The Ising ferromagnet in a field on the honeycomb lattice with third neighbours, from its Lee–Yang zeros

The infinite honeycomb lattice with third neighbours has sites A and B in each cell (r₁,r₂). The bonds are A–B, A–B(−1,0), A–B(0,−1), A–B(−1,−1), A–B(−1,1), A–B(1,−1) and their translates, where a bare letter means cell 0. Relative to all spins up, each bond of unlike spins has weight u = e^(−2βJ) = 3/5, and each down spin z = e^(−2βh) = 1/4. Bound p = lim (ln Z)/N per site.

Bounds are rounded outwards (lower ones down, upper ones up), and the table's gaps come from the printed numbers.

By Lee and Yang all zeros lie at z = e^(iθ), so p is the mean of g(x) = ½ ln(9/16 + (1/4)x) over x = 2 − 2cos θ in [0, 4], and g's derivatives alternate in sign. The cluster expansion p = Σ bₖzᵏ gives cₖ = ⟨cos kθ⟩ = −k bₖ, and then ⟨x⟩ = 2 − 2c₁, ⟨x²⟩ = 6 − 8c₁ + 2c₂, and so on.

A cell has two sites of coordination 6, six bonds, no triangles and nine four-rings. Expanding the density of down spins on Weitz's tree of self-avoiding walks gives:
b₁ = u⁶, so c₁ ≈ −0.04666
b₂ = 3u¹⁰ − (7/2)u¹², so c₂ ≈ −0.02104
b₃ = 15u¹⁴ − 36u¹⁶ + (64/3)u¹⁸, so c₃ ≈ −0.01130
b₄ = (9/2)u¹⁶ + 77u¹⁸ − (639/2)u²⁰ + 399u²² − (645/4)u²⁴, so c₄ ≈ −0.007583
b₅ = 3u¹⁸ + 54u²⁰ + 339u²² − 2576u²⁴ + 5265u²⁶ − 4458u²⁸ + (6866/5)u³⁰, so c₅ ≈ −0.005410
b₆ = (1/2)u¹⁸ + 69u²² + (749/2)u²⁴ + 894u²⁶ − 18711u²⁸ + 58253u³⁰ − (157665/2)u³² + (101121/2)u³⁴ − (75649/6)u³⁶, so c₆ ≈ −0.004146
The next cₖ are about −0.00327, −0.00269.

For k = 0, 1, …, the moments mₖ = ⟨xᵏ⟩ begin 1, 32708/15625, then about 6.33116, 21.1698, 74.2127, 267.421. The means of (4 − x)xᵏ begin 29792/15625, then about 2.04208, 4.15489, 10.4664, 29.4295. These means, and the rules and series below, use the unrounded cₖ.

A Gauss, Radau or Lobatto rule replaces the spectrum by a few weighted nodes with the same moments up to order K, fixing none, one or both ends of x's range as nodes. The others are the roots of a polynomial that is orthogonal under the weight which vanishes at those ends. The rule integrates a Hermite interpolant of g, whose remainder has one sign, so rules with a node at 0 give lower bounds and the others upper bounds.
K = 1: Lobatto gives 0.4767 g(0) + 0.5233 g(4) ≈ −0.1371 + 0.1168, so p ≥ −0.021.
   Gauss gives g(2.093), so p ≤ 0.042.
K = 2: Radau gives 0.3079 g(0) + 0.6921 g(3.024) ≈ −0.089 + 0.096, so p ≥ 0.007.
   Radau gives 0.65097 g(1.0710) + 0.3490 g(4) ≈ −0.0605 + 0.0779, so p ≤ 0.018.
K = 3: Lobatto gives 0.22576 g(0) + 0.51067 g(2.0346) + 0.26357 g(4) ≈ −0.06495 + 0.01755 + 0.05881, so p ≥ 0.0114.
   Gauss, from the roots of x² − 4.0615x + 2.1708, gives 0.4776 g(0.6332) + 0.52239 g(3.4283) ≈ −0.07818 + 0.09151, so p ≤ 0.0134.
K = 4: Radau, from the roots of x² − 5.03890x + 5.12695, gives 0.17752 g(0) + 0.40168 g(1.4146) + 0.420796 g(3.62429) ≈ −0.05107 − 0.01759 + 0.08085, so p ≥ 0.01219.
   Radau, from the roots of x² − 3.05746x + 1.09546, gives 0.37511 g(0.41448) + 0.41394 g(2.6430) + 0.21095 g(4) ≈ −0.07620 + 0.04171 + 0.04707, so p ≤ 0.01258.

Gaps are relative to the last row's midpoint, p ≈ 0.0124.
K | p ≥ | p ≤ | gap/p
5 | 0.012349 | 0.012429 | 0.65%
6 | 0.012380 | 0.012398 | 0.15%
7 | 0.0123872 | 0.0123910 | 0.031%
8 | 0.01238865 | 0.01238948 | 0.0067%
These rules and 8 exact moments took 2 s. Up to K = 1 the lower rules don't beat the trivial p ≥ 0. The cluster expansion begins with about 0.011664 + 0.00065757 + 5.8832×10⁻⁵ + 7.4056×10⁻⁶ ≈ 0.01239. Over a range of z, until the bounds grow wide, K = 8 gives:
z | p ≥ | p ≤
1/10 | 0.004774 | 0.004775
1/4 | 0.012388 | 0.012390
1/2 | 0.02639 | 0.02681

The magnetization is M = ⟨(15/16)/(9/16 + (1/4)x)⟩. That function's derivatives have the opposite signs, so the K = 8 rules swap sides and give 0.973609 ≤ M ≤ 0.973624. Using only |cₖ| ≤ 1 beyond order 8 would leave a gap of 1.1×10⁻⁶ in p, 1.3 times the one in the row K = 8.